Glauber dynamics of a lattice gas on the cubic lattice with a site on every edge

Every site of the cubic lattice with a site on every edge (each corner site has 6 neighbours; each edge site has 2 neighbours) has a particle (●) or none (○). A configuration's weight has a factor 1/4 per bond with both ends occupied, 3/2 per particle on corner sites and 1/4 per particle on edge sites. At rate 1 each site is redrawn given the rest. Bound the generator's least nonzero decay rate Δ, for all large periodic systems whose sides are multiples of 6 cells.

All bounds and ranges are rounded outwards (lower limits down, upper ones up). The percentage width comes from the printed bounds.

Dobrushin's bound. A one-site difference between two coupled copies heals at rate 1. It spreads to a neighbour no faster than its influence, the total variation by which it changes that neighbour's law. So Δ ≥ 1 − Σ influence. Throughout, outside neighbours are treated as independent, even if shared or adjacent, which only adds cases. A site's law, as one neighbour (the partner) changes, with one row for each value of its odds:
other neighbours | odds ●:○ without the partner | P(●) if the partner is ●, ○ | influence (decimals rounded up)
corner site:
●●●●● | 3:2048 | 3/8195, 3/2051 | 0.0011
●●●●○ | 3:512 | 3/2051, 3/515 | 0.0044
●●●○○ | 3:128 | 3/515, 3/131 | 0.0171
●●○○○ | 3:32 | 3/131, 3/35 | 288/4585
●○○○○ | 3:8 | 3/35, 3/11 | 72/385
○○○○○ | 3:2 | 3/11, 3/5 | 18/55
edge site:
● | 1:16 | 1/65, 1/17 | 48/1105
○ | 1:4 | 1/17, 1/5 | 12/85
Here weighting corner and edge sites 8:7 multiplies each term by the neighbour's weight over the site's, and 1 − max((21/4)·12/85, (16/7)·18/55) gives Δ ≥ 97/385.

Pairs. Minus the generator is a sum H of projectors hₓ = 1 − (conditional average over site x), which commute unless adjacent, so H² ≥ H + Σ{h,h′} over bonds. Also {h,h′} ≥ −c(th + h′/t) for any t > 0, with c the two sites' maximal correlation given the rest. The largest distinct values:
their odds without each other | joint weights | c²
3:32, 1:16 | [[3,192], [128,2048]] | 18432²/(195·2176·131·2240) = 0.00273
3:32, 1:4 | [[3,48], [128,512]] | 4608²/(51·640·131·560) = 0.00887
3:8, 1:16 | [[3,192], [32,512]] | 4608²/(195·544·35·704) = 0.00812
3:8, 1:4 | [[3,48], [32,128]] | 1152²/(51·160·35·176) = 0.0264
3:2, 1:16 | [[3,192], [8,128]] | 1152²/(195·136·11·320) = 0.0142
3:2, 1:4 | [[3,48], [8,32]] | 288²/(51·40·11·80) = 0.0462
So c ≤ 0.215. Then weighting corner and edge sites 7:4 multiplies each term by the neighbour's weight over the site's, and 1 − max((24/7)·0.215, (7/2)·0.215) gives Δ ≥ 0.2475.

The coefficient of h may depend on the other sites, which h leaves alone. An exact check shows {h,h′} + ah + a′h′ ≥ 0 with these a, listed by the site's odds without its partner, for partner ●, ○:
corner site: 3:2048 → −0.49, 0.07; 3:512 → 0.12, 0.01; 3:128 → 0.16, 0.01; 3:32 → 0.21, 0.03; 3:8 → 0.27, 0.07; 3:2 → 0.3, 0.11
edge site: 1:16 → 0.32, 0.1; 1:4 → 0.53, 0.32
Over its bonds, a site's a add up, in some of the tightest cases, to 0.07 + 5·0.12 = 0.67 amid ●●●●●○ (corner); 3·0.01 + 3·0.21 = 0.66 amid ●●●○○○ (corner); 4·0.03 + 2·0.27 = 0.66 amid ●●○○○○ (corner); 5·0.07 + 0.3 = 0.65 amid ●○○○○○ (corner); 6·0.11 = 0.66 amid ○○○○○○ (corner); 2·0.32 = 0.64 amid ●● (edge); 0.1 + 0.53 = 0.63 amid ●○ (edge); 2·0.32 = 0.64 amid ○○ (edge). The largest possible sum is 0.67, so Δ ≥ 0.33.

Clusters. A semidefinite program shares the products in H² among the bonds and the connected sets of k sites, so that each set's Σb{h,h′} + Σah is ≥ 0 for every boundary. Then Δ ≥ 1 − Σa, summed over the sets that contain a site.
k | shapes | boundary cases | Δ ≥ (each a constant) | Δ ≥ (each a depends on the neighbours) | unknowns in the latter | seconds
2 | 1 | 12 | 0.255 | 0.378 | 16 | 0.03
3 | 2 | 48 | 0.415 | 0.431 | 54 | 0.1
4 | 2 | 88 | 0.419 | 0.434 | 84 | 0.7
5 | 4 | 259 | 0.423 | 0.436 | 158 | 13
Without the positive products of non-neighbours, k = 5 gives 0.395.

Upper bound. Δ ≤ ⟨H²⟩/⟨H⟩ for any test function. Take Σεₓuₓ, with u = 1, 0 on ●, ○ and ε alternating in sign. With dₓ = hₓuₓ, the ratio is 1 + 2Σ_bonds Re(ε*ε′)⟨dd′⟩/Σ_sites |ε|²⟨d²⟩. Each average lies between its extremes over all boundary conditions of a surrounding patch:
patch | ⟨d²⟩ corner | ⟨d²⟩ edge | ⟨dd′⟩ | Δ ≤
8 sites (0.02 s) | 0.183 to 0.227 | 0.065 to 0.123 | 0.0159 to 0.0316 | 0.680
10 sites (0.03 s) | 0.183 to 0.222 | 0.066 to 0.121 | 0.0162 to 0.0313 | 0.668
14 sites (0.04 s) | 0.183 to 0.213 | 0.07 to 0.0916 | 0.0168 to 0.0232 | 0.587
20 sites (0.7 s) | 0.187 to 0.212 | 0.0756 to 0.0916 | 0.0173 to 0.022 | 0.574
Per cell, the last is 1 + (−12·0.0173)/(0.212 + 3·0.0916). So 0.436 ≤ Δ ≤ 0.574, a width of 24% of the upper bound.